Is there a gap in a qutrit chain with the moves 01 ↔ 02, 11 ↔ 22 and 12 ↔ 21?

Each site of an infinite chain has the states |0⟩, |1⟩, |2⟩, and H = Σhᵢ, where hᵢ acts on 2 consecutive sites as P₁ + P₂ + P₃ + P₄, with orthogonal projectors on
P₁: |01⟩ − 2|02⟩
P₂: 3|11⟩ − |22⟩
P₃: |12⟩ − 2|21⟩
P₄: the span of |10⟩, |20⟩
Bound Δ, the infimum of the positive spectrum over all finite defects and domain walls between zero-energy states.

All bounds are rounded outwards (lower ones down, upper ones up). The percentage width comes from the printed bounds, as does the percentage after “at least”, which is rounded down.

The moves conserve the count N(1) + N(2). Up to period 3, the repeating pattern on which no term acts is 0.

Upper bounds. H maps a finite defect in such patterns only to other shapes and positions of it, and any positive level among these is at least Δ. A search of hundreds of defects for low levels gave these examples:
- …000 101 000…, …000 201 000…, …000 102 000… and …000 202 000… form a closed class, which stays in place. On it 5H = [[12,−2,−2,0], [−2,15,0,−2], [−2,0,15,−2], [0,−2,−2,18]]. Here the lowest level is 2.
- …000 11 000…, …000 21 000…, …000 22 000… and …000 12 000… form a closed class, which stays in place. On it 10H = [[21,−4,−3,0], [−4,26,0,−4], [−3,0,19,−4], [0,−4,−4,14]]. Here the lowest level is at most 1.042, a root of 50x⁴ − 400x³ + 1153x² − 1412x + 613.
- …000 1 000… and …000 2 000… form a closed class, which stays in place. On it 5H = [[6,−2], [−2,9]]. Here the lowest level is 1.

On 3 sites, h₁+h₂ splits the strings on which it acts into connected classes:
001 002: [[1,−2], [−2,4]]/5, eigenvalues 0, 1
010 020 (and 4 more with this spectrum): [[6,−2], [−2,9]]/5, eigenvalues 1, 2
011 012 021 022: [[11,0,−4,−3], [0,4,−4,−4], [−4,−4,16,0], [−3,−4,0,9]]/10, characteristic polynomial 50x⁴ − 200x³ + 253x² − 106x + 4, eigenvalues 0.0418, 0.852, 1.15, 1.96
100 (and 1 more with this spectrum): 1
111 122 212 221 (and 1 more with this spectrum): [[18,−3,0,−3], [−3,3,−4,0], [0,−4,10,−4], [−3,0,−4,9]]/10, characteristic polynomial 2500x⁴ − 10000x³ + 12325x² − 4650x + 81, eigenvalues 0.0183, 0.674, 1.33, 1.98

Lower bounds. Let εₘ be the least nonzero level of m consecutive terms with open ends. Terms more than 1 apart commute, so their products are ≥ 0, and ‖h‖ ≤ 1. Squaring the block and adding its translates, as Knabe did, then gives Δ ≥ (mεₘ − 1)/(m − 1), which no length below makes positive. More flexibly, a semidefinite program makes Σᵢⱼhᵢhⱼ/(m − |i − j|) − γΣhᵢ/m + Y⊗1 − 1⊗Y ≥ 0 on the block, where Y acts on the excited states of m − 1 terms, within each class of strings that they connect. Over all translates Y cancels and only distant products are missing, so H² ≥ γH and Δ ≥ γ.
m | largest matrix | εₘ ≥ | in the class of | unknowns in Y | γ | seconds
2 | 4 | 0.0182 | 111 | 5 | fails (≈ −0.96) | 0.01
3 | 8 | 0.0417 | 0011 | 48 | 0.102 | 0.06
4 | 16 | 0.0417 | 00011 | 225 | 0.162 | 0.2
5 | 32 | 0.0417 | 000011 | 1056 | 0.222 | 0.8
6 | 64 | 0.0417 | 0000011 | 5049 | 0.283 | 28
7 | 128 | 0.0417 | 00000011 | – | not run | 0.3

What mattered at m = 5. Each version of that inequality is limited by a worst block state (uncertified), whose products at distance 0, 1, … add up to about the best γ, in units of its energy. With Y = 0 it has ≈0, ≈0, ≈0, 50, 50% of its energy on successive terms, whereas Y forces equal shares.
version | % of its energy in the leading parts of h | products by distance | γ
Y = 0 | P₁: 50, P₃: 37, P₂: 13 | 1.000, −1.198, ≈0, ≈0, ≈0 | none
no products beyond distance 1 | P₃: 81, P₂: 19 | 1.0000, −0.9113 | 0.0887
full | P₃: 83, P₂: 17 | 1.000, −0.902, 0.035, 0.055, 0.035 | 0.222

So 0.283 ≤ Δ ≤ 1, a width of 72% of the upper bound. The level ε₇ ≤ 0.0418, with ≈0, ≈0, ≈0, ≈0, ≈0, 50, 50% of its energy on successive terms, lies at least 85% below Δ: the ends put it inside the bulk gap.